Sturmian bounds for LiH₅⁷⁺ as a piece of the simple cubic lattice

Nuclei 1–6, of charges 1, 1, 1, 1, 3, 1, are fixed at (0,0,1), (0,1,1), (0,2,1), (1,1,0), (1,1,1) and (2,1,1), in units of 0.8. An electron in ℝ³, at distances r₁, …, r₆ from them, has H = −½Δ − 1/r₁ − 1/r₂ − 1/r₃ − 1/r₄ − 3/r₅ − 1/r₆ in atomic units. We enclose its ground energy E.

Bounds are rounded outwards (lower ones down, upper ones up), and the ratios Mv/v up for E's lower bound and down for its upper one. Gaps and percentages of −E come from the printed bounds.

The point group Cs makes the sites within {1,3} equivalent. The table gives the distances Rᵢⱼ, the potential of the other charges Zⱼ, and ⟨H⟩ (rounded up) in each nucleus's own 1s orbital. Distances, overlaps and matrices are shown rounded, but used unrounded.
site | to 1 | to 2 | to 3 | to 4 | to 5 | to 6 | Σ Zⱼ/Rᵢⱼ | 1s energy
1 | 0 | 0.8 | 1.6 | 1.39 | 1.13 | 1.79 | 5.81 | −5.04
2 | 0.8 | 0 | 0.8 | 1.13 | 0.8 | 1.6 | 7.76 | −5.72
4 | 1.39 | 1.13 | 1.39 | 0 | 0.8 | 1.13 | 6.96 | −5.49
5 | 1.13 | 0.8 | 1.13 | 0.8 | 0 | 0.8 | 5.52 | −9.90
6 | 1.79 | 1.6 | 1.79 | 1.13 | 0.8 | 0 | 6.38 | −5.16
Site 5 gives E ≤ −9.90, and merging all 8 units of charge gives E ≥ −32.

In the inner product of −½Δ + k²/2, k/rᵢ = Σₙ Pᵢₙ/n, where Pᵢₙ projects on the n² Sturmians of shell n about site i (hydrogen orbitals, all with exponent k). So H ≥ −k²/2 exactly when K = Σ ZᵢPᵢₙ/n is at most k (Birman–Schwinger). Past shell N, replacing 1/n by 1/(N+1) raises K and gives a lower bound on E, while replacing it by 0 gives an upper bound. As Σₙ Pᵢₙ = 1, either leaves a finite matrix.

For N = 1, K ≤ 4 + ½Σ ZᵢPᵢ₁, and that sum's nonzero eigenvalues are those of Mᵢⱼ = S(Rᵢⱼ)Zⱼ, with the overlap S(R) = (1+kR)e^(−kR). For a positive v, the top one lies between the least and greatest (Mv)ᵢ/vᵢ (Collatz–Wielandt). At k = 5.6, S(0.8) = 0.062, S(1.13) = 0.013, S(1.39) = 0.0037, S(1.6) = 0.0013 and the rest are under 0.0005. Here are M, with its columns summed over equivalent sites, and a v:
M | 1,3 | 2 | 4 | 5 | 6 | v | Mv/v
1 | 1.001 | 0.062 | 0.004 | 0.039 | <0.001 | 1 | 1.146
2 | 0.124 | 1 | 0.013 | 0.186 | 0.001 | 1 | 1.512
4 | 0.007 | 0.013 | 1 | 0.186 | 0.013 | 1 | 1.407
5 | 0.026 | 0.062 | 0.062 | 3 | 0.062 | 2 | 3.107
6 | 0.001 | 0.001 | 0.013 | 0.186 | 1 | 1 | 1.388
So K ≤ 4 + 3.107/2 ≤ 5.6, and E ≥ −15.68.
For the upper bound, K ≥ Σ ZᵢPᵢ₁. At k = 3.3, S(0.8) = 0.260, S(1.13) = 0.113, S(1.39) = 0.058, S(1.6) = 0.032 and S(1.79) = 0.019. Here are M, with its columns summed over equivalent sites, and a v:
M | 1,3 | 2 | 4 | 5 | 6 | v | Mv/v
1 | 1.032 | 0.260 | 0.058 | 0.340 | 0.019 | 2 | 3.363
2 | 0.520 | 1 | 0.113 | 0.779 | 0.032 | 4 | 3.316
4 | 0.115 | 0.113 | 1 | 0.779 | 0.113 | 3 | 3.938
5 | 0.226 | 0.260 | 0.260 | 3 | 0.260 | 10 | 3.305
6 | 0.038 | 0.032 | 0.113 | 0.779 | 1 | 3 | 3.778
So K reaches 3.305 ≥ 3.3, and E ≤ −5.445.

More shells, with k tuned, give these bounds in interval arithmetic. Only functions invariant under Cs are needed, as the ground state is positive.
N | functions | tail 8/(N+1) | lower | upper | gap/(−E) | time
1 | 5 | 4 | −15.2 | −5.5 | 97% | 60 ms
2 | 21 | 8/3 | −11.5 | −7.4 | 41% | 40 ms
3 | 54 | 2 | −10.5 | −8.9 | 16% | 50 ms
4 | 110 | 8/5 | −10.24 | −9.62 | 6.2% | 60 ms
6 | 315 | 8/7 | −10.10 | −9.89 | 2.1% | 0.2 s
8 | 684 | 8/9 | −10.055 | −9.960 | 0.95% | 0.9 s
11 | 1650 | 2/3 | −10.035 | −9.992 | 0.43% | 5.3 s
From N = 6 to 11 the gap falls like N^−2.6. The upper bound passes site 5's −9.90 by N = 8. An uncertified Ritz calculation in 303 Gaussians gives −10.018.

A cut only misprices the weight beyond it. Here, uncertified, are the N = 11 trial state's weights ⟨Pᵢₙ⟩ in percent, the Gaussians' ⟨1/rᵢ⟩ = −∂E/∂Zᵢ, and the same derivative of the N = 2 lower bound.
site | n=1 | 2 | 3 | 4 | 5 | 6 | n>6 | ⟨1/rᵢ⟩ | at N=2
1 | 1.3 | 9.5 | 28.5 | 31.6 | 12.2 | 5.4 | 11.5 | 0.915 | 1.46
2 | 8.6 | 29.5 | 35.9 | 13.4 | 4.7 | 2.2 | 5.7 | 1.33 | 1.63
4 | 6.9 | 28.8 | 39.2 | 13.2 | 4.1 | 2.0 | 5.8 | 1.29 | 1.62
5 | 84.4 | 14.2 | 1.2 | 0.1 | 0.1 | <0.1 | <0.1 | 3.04 | 4.21
6 | 4.6 | 23.1 | 39.1 | 19.7 | 5.4 | 2.4 | 5.7 | 1.18 | 1.60
So ⟨−½Δ⟩ ≈ −10.02 + 2×0.915 + 1.33 + 1.29 + 3×3.04 + 1.18 ≈ 4.7. Cutting only some sites from 8 shells to 2 drops the lower bound from −10.06 to −10.68 for {1,3} (6.2% of −E), −10.21 for {6} (1.5%), −10.19 for {2} (1.3%), −10.19 for {4} (1.3%) and −10.06 for {5} (the same to these digits).

Taking one nucleus away, with the others fixed, releases its repulsion less the rise in E:
removed | N | new E | repulsion lost | net energy released
1 | 8 | [−9.150, −9.075] | [5.807, 5.808] | [4.84, 4.97]
2 | 10 | [−8.774, −8.722] | [7.758, 7.759] | [6.445, 6.541]
4 | 12 | [−8.791, −8.758] | [6.961, 6.962] | [5.684, 5.761]
5 | 10 | [−4.1008, −4.0964] | [16.553, 16.554] | [10.614, 10.663]
6 | 10 | [−8.898, −8.849] | [6.376, 6.377] | [5.190, 5.283]
Losing nucleus 5 provably releases most among these.